Bounds from concavity in the spinless t–V model on the frustrated diamond chain at n = 1/2

Spinless fermions move on an infinite one-dimensional lattice with sites A, B and C in each cell. Each cell's bonds, with the far end's cell offset in brackets, are of two types:
  α (sides): A–B, A–C, B–A(1), C–A(1), with t = 1, V = −0.5
  β (short diagonals): B–C, with t = −0.5, V = −0.25
Coordination numbers are 4 for A, and 3 for B and C.

  H = Σ_bonds [−t T_ij + V q_i q_j],

with T_ij = c†_i c_j + h.c. and q_i = n_i − ½. There are n = 1/2 fermions per site, or 3/2 per cell, and e is the ground-state energy per site. Let x = −0.5 be the hopping on the β bonds. What do energy bounds at other values of x prove about w = ⟨∂H/∂x⟩ per site, in any ground state at x = −0.5?

Bounds on e and w are rounded outwards (lower ones down, upper ones up), and a tiny safety margin can shift even round values. Gaps come from the printed numbers.

Here w = −(1/3)⟨T_ij on β bonds⟩, averaged over equivalent terms. The ground state at x = −0.5 is a trial state at any other x, so e(x) ≤ e(−0.5) + (x + 0.5)w. A lower bound at a larger x therefore limits w from below, and one at a smaller x from above.

Lower bounds come from Anderson's argument. In a symmetry-averaged state equivalent terms have equal means, so one cell of H − μ Σ q_i has the same mean as any cluster operator h with the same total coefficient for each type of term. That mean is at least the lowest level of h over all particle numbers. The equivalent sites are B ~ C. The coefficients are optimized on the sites A0 B0 C0 A1 B1 C1, and then on A0 B0 C0 A1 B1 C1 A2 B2 C2 A3 B3 C3 A4, there with T_ij and q_i q_j allowed on further pairs, in 2 s a point. Sites are named by position, so B1 is site B of cell 1. Upper bounds are from matrix-product states of bond dimension up to 56. The gap between the two is given relative to the energy that the upper bound gains over uncorrelated sites, filled at random. These have energy 0.

At x = −0.5, with sites numbered from 1 as listed, the coefficients on six sites, at μ = −0.46, round to
  h = −0.94(T_12 + T_13)/2 − 1.91(T_24 + T_34)/2 − 1.15(T_45 + T_46)/2 + 0.41 T_23 + 0.09 T_56 − 0.85(q_2 q_4 + q_3 q_4)/2 − 1.15(q_4 q_5 + q_4 q_6)/2 − 0.37 q_2 q_3 + 0.12 q_5 q_6 + 0.19 q_1 + 0.27 q_4 + 0.72(q_2 + q_3)/2 + 0.2(q_5 + q_6)/2.
With 0, 1, 2, … fermions the lowest levels are about −1.25, −1.937, −1.937, −1.926, −1.941, −1.49, 0.13. The proved minimum gives e ≥ −1.9414/3 ≥ −0.6472. A separate certificate, not shown, has less rounded coefficients, and its own minimum over all particle numbers gives −0.6466.

At x = −1, the coefficients on six sites, at μ = −0.79, round to
  h = −1.38(T_12 + T_13)/2 − 1.81(T_24 + T_34)/2 − 0.81(T_45 + T_46)/2 + 0.9 T_23 + 0.1 T_56 − 0.46(q_1 q_2 + q_1 q_3)/2 − 0.87(q_2 q_4 + q_3 q_4)/2 − 0.67(q_4 q_5 + q_4 q_6)/2 − 0.43 q_2 q_3 + 0.18 q_5 q_6 + 0.27 q_1 + 0.52 q_4 + 1.37(q_2 + q_3)/2 + 0.21(q_5 + q_6)/2.
The levels are about −1.75, −2.119, −2.112, −2.120, −2.112, −1.57, 0.62. The proved minimum gives e ≥ −2.1204/3 = −0.7068. A separate certificate with less rounded coefficients gives −0.7048.

The table's other lower bounds, including all those on 13 sites, come from separate certificates that are not shown. Unless stated otherwise, what follows uses the better lower bound in each row.
x | lower bound, 6 sites | lower bound, 13 sites | upper bound | gap
−2 | −0.9592 | −0.9251 | – | –
−1.5 | −0.8196 | −0.7876 | – | –
−1 | −0.7048 | −0.6790 | −0.6664 | 1.9%
−0.75 | −0.6708 | −0.6407 | – | –
−0.5 | −0.6466 | −0.6107 | −0.6007 | 1.7%
−0.375 | −0.6379 | −0.5995 | – | –
−0.25 | −0.6318 | −0.5916 | −0.5733 | 3.2%
−0.125 | −0.6295 | −0.5870 | – | –
0 | −0.6291 | −0.5855 | – | –

The chords from x = −0.5 are:
  to −2: w ≤ (−0.6007 + 0.9251)/1.5 ≤ 0.217
  to −1.5: w ≤ (−0.6007 + 0.7876) ≤ 0.187
  to −1: w ≤ (−0.6007 + 0.6790)/0.5 ≤ 0.157
  to −0.75: w ≤ (−0.6007 + 0.6407)/0.25 ≤ 0.160
  to −0.375: w ≥ (−0.5995 + 0.6007)/0.125 ≥ 0.009
  to −0.25: w ≥ (−0.5916 + 0.6007)/0.25 ≥ 0.036
  to −0.125: w ≥ (−0.5870 + 0.6007)/0.375 ≥ 0.036
  to 0: w ≥ (−0.5855 + 0.6007)/0.5 ≥ 0.030
So 0.036 ≤ w ≤ 0.157, from x = −0.125 and −1. The trial state has 0.088 (uncertified). With six sites the range is −0.057 to 0.209. The short chord to −0.375 is not the best, and over so small a step the gap 0.01 amounts to 0.080 in w.

At x = −1 the best chords go to −0.5 and −1.5: w ≥ (−0.6107 + 0.6664)/0.5 ≥ 0.111 and w ≤ (−0.6664 + 0.7876)/0.5 ≤ 0.243, against 0.158 in the trial state.
At x = −0.25 the best chords go to 0 and −0.75: w ≥ (−0.5855 + 0.5733)/0.25 ≥ −0.049 and w ≤ (−0.5733 + 0.6407)/0.5 ≤ 0.135, against 0.017 in the trial state.
These two ranges overlap, so they do not prove that w changes at all. Concavity also fills in the table: e(−0.4375) is at least the average of −0.6107 and −0.5995, so at least −0.6051, and at most −0.6007 + 0.0625 × (0.157) ≤ −0.5908.